Closed-walk bounds for the Γ-matrix Kitaev model on a bond-depleted diamond lattice, K = (2, 3, 3)

Spins 3/2, each with five anticommuting Hermitian matrices Γ that square to 1, sit on an infinite diamond lattice with 1/6 of its bonds removed. Its 3D cell has six sites (A1, A2, B1 to B4), and B3(0,1,0) is B3 shifted by (0,1,0) cells. Each cell's ten bonds form three symmetry classes:
class 1, K₁ = 2: B1–B2, B3–B4 (making dimers)
class 2, K₂ = 3: A1–B1, A1–B3(0,1,0), A2–B2(−1,0,0), A2–B4(0,−1,−1) (making three-site paths)
class 3, K₃ = 3: A1–B1(−1,0,0), A1–B3, A2–B2, A2–B4(0,0,−1) (making three-site paths)
A site uses a different Γ for each of its bonds in H = Σ K ΓᵢΓⱼ. Bound the ground-state energy per site, e, without assuming a flux sector.

Bounds are rounded outwards (lower ones down, upper ones up), and any percentage after “over” down. Gaps come from the printed bounds.

Kitaev's mapping turns H into free Majorana fermions with conserved bond signs uᵢⱼ = −uⱼᵢ = ±1. For the best signs, e = −⟨|ε|⟩/2, averaged over the eigenvalues ε of Mᵢⱼ = iKuᵢⱼ. Row sums show |ε| ≤ 12. The moments μₙ = ⟨εⁿ⟩ count closed walks, and odd loops cancel against their reverses. Let w₁, w₂ be the mean product of iu around these loops, from −1 (π flux) to 1:
w₁: A1–B1–B2–A2–B2(−1,0,0)–B1(−1,0,0), two hexagons a cell
w₂: A1–B1–A1(1,0,0)–B3(1,1,0)–A1(1,1,0)–B1(0,1,0)–A1(0,1,0)–B3(0,1,0), two octagons a cell
With ΣK² = 36 at A1 and 22 at B1,
  μ₂ = 80/3
  μ₄ = 3848/3
  μ₆ = 213536/3 + 1296w₁
  μ₈ = 12724280/3 + 200448w₁ + 34992w₂
  μ₁₀ = 792652640/3 + 22148640w₁ + 6998400w₂ + 1224720v
where −1 ≤ v ≤ 1 averages the 14 further loops a cell that 10 steps can trace.

Cauchy–Schwarz gives e ≥ −√μ₂/2 ≥ −2.5820. An even polynomial that touches t = |ε| from above at 3 and 8 uses more:
  83520 + 13465t² − 170t⁴ + t⁶ − 63888t = (t − 3)²(t − 8)²(145 + 22t + t²) ≥ 0.
Averaging gives 63888⟨|ε|⟩ ≤ 295712 + 1296w₁, which is at most 297008, at w₁ = 1. So e ≥ −18563/7986 > −2.3245.

For a trial sector, take u = 1 along each bond as listed, but −1 on A1–B1, A2–B2(−1,0,0) and B1(0,0,1)–B2(0,0,1), repeated by (1,0,0), (0,2,0) and (0,1,1). Then w₁ = 1 and w₂ = −1, and this sector has μ₄ = 3848/3 and μ₆ = 217424/3. Hölder's inequality gives e ≤ −√(μ₂³/μ₄)/2 ≤ −1.9224, and polynomials under |ε| of degree 8, 12, 16 and 32 give −2.1087, −2.1751, −2.2102 and −2.2461. An uncertified band sum is −2.2526.

Any even polynomial above |ε| on [0, 12] bounds e from below once every loop is given its worst flux. A linear program picks one of each degree, and Sturm's theorem checks it. The last two columns describe the uncertified optimum, and like the gap they use the loop relations.
degree | loop types | e ≥ | with loop relations | relative gap to −2.2461 | touches at t | w₁, w₂
2 | 0 | −2.5820 | −2.5820 | 15% | 5.2 | –
4 | 0 | −2.4805 | −2.4805 | 10% | 4.7, 12.0 | –
6 | 1 | −2.3214 | −2.3214 | 3.4% | 2.9, 7.6 | 1
8 | 2 | −2.3086 | −2.3086 | 2.8% | 2.8, 7.5, 12.0 | 1, −1
10 | 8 | −2.2795 | −2.2754 | 1.3% | 2.1, 5.9, 8.2 | 1, −1
12 | 18 | −2.2771 | −2.2720 | 1.2% | 2.1, 5.7, 8.1, 12.0 | 1, −1
14 | 58 | −2.2718 | −2.2623 | 0.72% | 1.8, 4.8, 7.1, 8.4 | 1, −1
16 | 197 | −2.2718 | −2.2612 | 0.67% | 1.7, 4.6, 7.0, 8.4, 12.0 | 1, −1
The 6984 loop relations at degree 16 are among the linear inequalities that follow when two loops' signs fix that of a third.

The best lower bound is the table's entry for degree 16 with loop relations, from a separate polynomial that isn't printed. So −2.2612 ≤ e ≤ −2.2461. At degree 16 with the loop relations, w₁ ≤ 0.27 would force e ≥ −2.2459, so over 63% of those hexagons have zero flux. The 0.0151 between the bounds is too wide for this energy argument to fix the sign of w₂.